Contact forces on a line: energy bounds for AABBC with masses 6 : 3 : 2

Particles on a continuous line, at zero total momentum, have H = Σpᵢ²/2mᵢ − Σgᵢⱼ δ(xᵢ − xⱼ), with ħ = 1, masses m_A = 6, m_B = 3 and m_C = 2, and couplings g_AA = −1, g_AB = 3, g_AC = 2, g_BB = 0 and g_BC = 3. Like particles are bosons. Bound the bottom E of the spectrum of AABBC, and test its stability.

Bounds given as decimals are rounded outwards (lower ones down, upper ones up), and decimal values of ε down. Percentages come from the printed numbers.

Pairs. If the kinetic energy is shared out as Σaᵢⱼpᵢⱼ², with pᵢⱼ conjugate to xᵢ − xⱼ, each attractive pair contributes at least −g²/4a. With μ the reduced mass, the naive a = 1/(8μ) drops the pairs' overall motion, and Hall and Post's a = (mᵢ + mⱼ)/(2μΣm) does not. Their optimized version also mixes spectators' momenta into each pᵢⱼ (particles are numbered alphabetically). Percentages are gaps to the best upper bound, relative to its size.
The attractive pairs AB, AC and BC get a = (1/16, 1/12, 5/48) and E ≥ 4 × (−36) + 2 × (−12) + 2 × (−108/5) = −1056/5 (164%), or a = (9/80, 2/15, 5/48) and E ≥ 4 × (−20) + 2 × (−15/2) + 2 × (−108/5) = −691/5 (72%). With p₁₃ = (p₁ − p₃)/2 + (1/44)p₂ + (7/44)p₄ + (3/44)p₅, p₁₅ = (p₁ − p₅)/2 + (1/8)p₂ + (9/56)(p₃ + p₄) and p₃₅ = (p₃ − p₅)/2 + (3/31)(p₁ + p₂) + (1/31)p₄, the shares can be a = (0.14744, 0.11103, 0.17275), rounded down, and E ≥ −105.11 (31%).

Orderings. Cut space into the orderings of the particles, and split each contact's g into shares y and y′ for the two orderings that meet there. In one ordering, give the particles numbers u that step up by y from left to right. Completing the squares |∂ᵢΨ + 2mᵢuᵢΨ|², with Σmu shifted to 0, absorbs those shares and leaves the energy ε = −2[Σmu² − (Σmu)²/Σm], so E ≥ min ε. One choice is y = g/2. Another is Barta's, 2mᵢuᵢ = −∂ᵢ ln ψ for ψ = exp(−Σκᵢⱼ|xᵢ − xⱼ|) with κ = μg, and then ε is ψ's local energy. Mirror images are counted together.
Here κ = −3 (AA), 6 (AB), 3 (AC), 0 (BB) and 18/5 (BC).
ordering | ε for y = g/2 | 2mu from ψ | its ε
AABBC | −168/5 | −12, −18, 42/5, 42/5, 66/5 | −2652/25
AABCB | −1011/10 | −12, −18, 42/5, 6, 78/5 | −2508/25
AACBB | −42 | −12, −18, −6/5, 78/5, 78/5 | −3012/25
ABABC | −783/5 | −12, −18/5, −6, 42/5, 66/5 | −1812/25
ABACB | −1461/10 | −12, −18/5, −6, 6, 78/5 | −1668/25
ABBAC | −153/2 | −12, −18/5, −18/5, 6, 66/5 | −1572/25
ABBCA | −1029/10 | −12, −18/5, −18/5, 36/5, 12 | −1032/25
ABCAB | −1629/10 | −12, −18/5, 0, 0, 78/5 | −1368/25
ABCBA | −243 | −12, −18/5, 0, 18/5, 12 | −708/25
ACABB | −153/2 | −12, −36/5, −12, 78/5, 78/5 | −2952/25
ACBAB | −165 | −12, −36/5, 18/5, 0, 78/5 | −1692/25
BAABC | −1899/40 | −78/5, 0, −6, 42/5, 66/5 | −2472/25
BAACB | −1659/40 | −78/5, 0, −6, 6, 78/5 | −2328/25
BABAC | −657/5 | −78/5, 0, −18/5, 6, 66/5 | −2232/25
BACAB | −99 | −78/5, 0, 0, 0, 78/5 | −2028/25
BBAAC | −189/10 | −78/5, −78/5, 12, 6, 66/5 | −3492/25
Halving is limited by ABCBA, where u = (0, 3/2, 3, 9/2, 6) and E ≥ −2[603/2 − 60²/20] = −243 (203%). Barta's choice is limited by BBAAC, and gives E ≥ −3492/25 (74%).

Best shares. Maximizing min ε, with y + y′ ≥ g at each contact, is a convex problem, whose solution is rounded here. The last column compares its multipliers with the orderings' probabilities in the best one-term trial state, each rounded so that they add up to 1.
ordering | y | ε | probability
AABBC | −0.5, 2.41, 0, 2.01 | −81.68 | 0.065 / 0.056
AABCB | −0.5, 2.22, 0.65, 0.99 | −82.13 | 0.053 / 0.045
AACBB | −0.5, 1.06, 2.35, 0 | −81.60 | 0.044 / 0.034
ABABC | 0.74, 0.59, 1.51, 1.84 | −81.67 | 0.079 / 0.085
ABACB | 0.59, 0.78, 1.59, 1.16 | −81.59 | 0.064 / 0.068
ABBAC | 1.07, 0, 1.49, 2.08 | −82.03 | 0.071 / 0.081
ABBCA | 1.18, 0, 2.24, −0.08 | −82.04 | 0.044 / 0.061
ABCAB | 0.79, 1.05, 0.41, 2 | −82.09 | 0.061 / 0.076
ABCBA | 1, 0.76, 0.76, 1 | −81.28 | 0.023 / 0.035
ACABB | −0.21, 0.94, 2.59, 0 | −81.82 | 0.055 / 0.044
ACBAB | −0.18, 1.95, 0.41, 1.82 | −81.78 | 0.060 / 0.065
BAABC | 2.26, −0.5, 1.91, 1.6 | −81.80 | 0.098 / 0.091
BAACB | 2.41, −0.5, 1.65, 1.4 | −82.15 | 0.076 / 0.073
BABAC | 1.93, 0.2, 1.09, 2.18 | −81.72 | 0.091 / 0.087
BACAB | 2.21, 0.35, 0.35, 2.21 | −81.59 | 0.039 / 0.040
BBAAC | 0, 2.8, −0.5, 2.21 | −81.95 | 0.077 / 0.059
So E ≥ −82.15, and with six decimals in y, E ≥ −81.83 (2.1%, 0.1 s).

Upper bounds. The state exp(−Σ c × gap between neighbours) is continuous if each rate c depends only on the two groups that the gap separates, and an ordering then has weight Π1/c, as does its mirror image.
Barta's ψ has c = 12 (A|ABBC), 78/5 (B|AABC), 66/5 (C|AABB), 30 (AA|BBC), 78/5 (AB|ABC), 96/5 (AC|ABB), 156/5 (BB|AAC) and 108/5 (BC|AAB), and the weighted mean of its ε gives E ≤ −75.31. Rates (16, 15, 12, 29, 19, 22, 28, 21) give −79.13, and a sum of six such terms gives −80.14 (10 s).

Result. The same method bounds the fragments, whose energies are the break-up thresholds. For the whole cluster, −81.83 ≤ E ≤ −80.14. The thresholds obey E(ABBC) ≥ −45.38, E(AABB) ≥ −41.17, E(AABC) ≥ −40.19 and E(ABC) + E(AB) ≥ −31.70, and the rest are no lower than the last, so AABBC is stable by at least 34.